Bose–Bose mixture on the kagome lattice at filling 1 + 1

Each site of the infinite kagome lattice (corner-sharing triangles) holds any number of bosons a and b, with n = n_a + n_b. A site has 4 neighbours.
H = −Σ_⟨ij⟩ K_ij + Σ u_i, with K_ij = a_i†a_j + b_i†b_j + h.c. and u = 10n_a(n_a − 1) + 20n_b(n_b − 1) + 15n_a n_b.
Bound e, the lowest energy per site at mean density ⟨n_a⟩ = 1 and ⟨n_b⟩ = 1.

Bounds and percentage ranges are rounded outwards (lower ends down, upper ends up). Gaps and other percentages come from the printed numbers.

Anderson's bound writes H as a sum of overlapping cluster Hamiltonians h, each at least its lowest level. A chemical potential handles the density: replacing u by v = u − 16.3n_a − 18.4n_b shifts e by −34.7. Each h conserves N = Σ n, so small N can be diagonalized (levels at or near the minimum are rounded down, to certified floors). For the tail of large N, h is bounded by a sum of one-site floors, since ±K_ij ≤ n_i + n_j, and minimizing over the composition gives u ≥ (115/12)n² − 10n_a − 20n_b. Of the coefficients of n_a and n_b, the lower is used for n.
A bond has h = −K₁₂ + ¼(v₁ + v₂). On |ab, ab⟩, |a², b²⟩, |ab², a⟩, |a²b, b⟩, |a²b², 0⟩ (symmetrized) it is [−9.85, 0, −2, −2, 0; 0, −2.35, −√2, −√2, 0; −2, −√2, 0.15, 0, −√2; −2, −√2, 0, −4.85, −√2; 0, 0, −√2, −√2, 12.65]. For N = 0…7 the lowest levels, with their (N_a, N_b), are 0, −5.6 (0, 1), −9.585 (0, 2), −10.9553 (2, 1), −10.9545 (2, 2), −7.852 (3, 2), −2.729 (4, 2), 5.145 (5, 2). For whole n the floor is (115/48)n² − 10.6n ≥ 8n − 541/15 on each end, so h ≥ 8N − 1082/15, which is at least −8.1334 from N = 8 on. So e ≥ 34.7 + 2 × (−10.9553) ≥ 12.789.

Trial states bound e from above. The best Gutzwiller product of one-site states that was found has probabilities P(0), P(1), … ≈ <0.001, 0.041, 0.919, 0.040, <0.001, … with |⟨a⟩| = 0.47 and |⟨b⟩| < 0.01. From its unrounded amplitudes, on-site energy 15.815 and hopping −0.882 give e ≤ 14.933. Products of clusters of 2 sites, holding 1/4 of the bonds, give 14.816. Those of 3 sites, holding 1/2 of the bonds, give 14.659. A pair gas starts from n = 2 everywhere, with energy 15. Exciting a bond to the normalized first-order correction to its two sites costs Δ = 24, with matrix element τ = 1.2√5. Let ψ be the square root of a distribution that excites disjoint bonds with weight y² each, y = 0.1. As ψ ≥ 0 and no off-diagonal element of H is positive, other hops can be dropped, and a bond that is excited with probability w adds at most w(Δ − 2τ/y). The monomer–dimer recursion gives w ≥ 0.009352. With 2 bonds per site that adds at most −0.554, so e ≤ 14.446.

In the table, a cluster's bonds first have equal weights within a class, each with its share of its ends. Then each u, n_a, n_b and bond gets its own weight. The chemical potential is optimized for every entry. Sectors up to the listed N are certified one by one, on symmetric states, which hold the lowest level by Perron–Frobenius. Gaps from the reweighted bounds to 14.446 are relative to T = 1.00, the size of the retained hopping energy in the pair gas.
clusters | sites | N ≤ | states in the largest sector | e ≥ (equal) | e ≥ (reweighted) | gap | seconds
bonds | 2 | 18 | 50 | 12.791 | 12.791 | 166% | 0.6
pairs of adjacent bonds | 3 | 16 | 1025 | 13.403 | 13.548 | 90% | 8
triangles | 3 | 13 | 176 | 13.557 | 13.557 | 89% | 0.6

At the optimum the 3-site cluster has N = 6. Thus 13.557 ≤ e ≤ 14.446, and the Gutzwiller bound is too high by 48% to 138% of T.

With the hopping scaled by s, using reweighted triangles:
s | e ≥ | Gutzwiller e ≤
1/4 | 14.920 | 15.001
1/2 | 14.664 | 15.001
3/4 | 14.211 | 15.001
5/4 | 12.710 | 14.587
3/2 | 11.692 | 14.067
2 | 9.238 | 12.356
As e is concave in s, the true hopping energy at s = 1 is at least (9.238 − 14.446)/1 = −5.208 and at most (14.446 − 14.92)/0.75 = −0.632.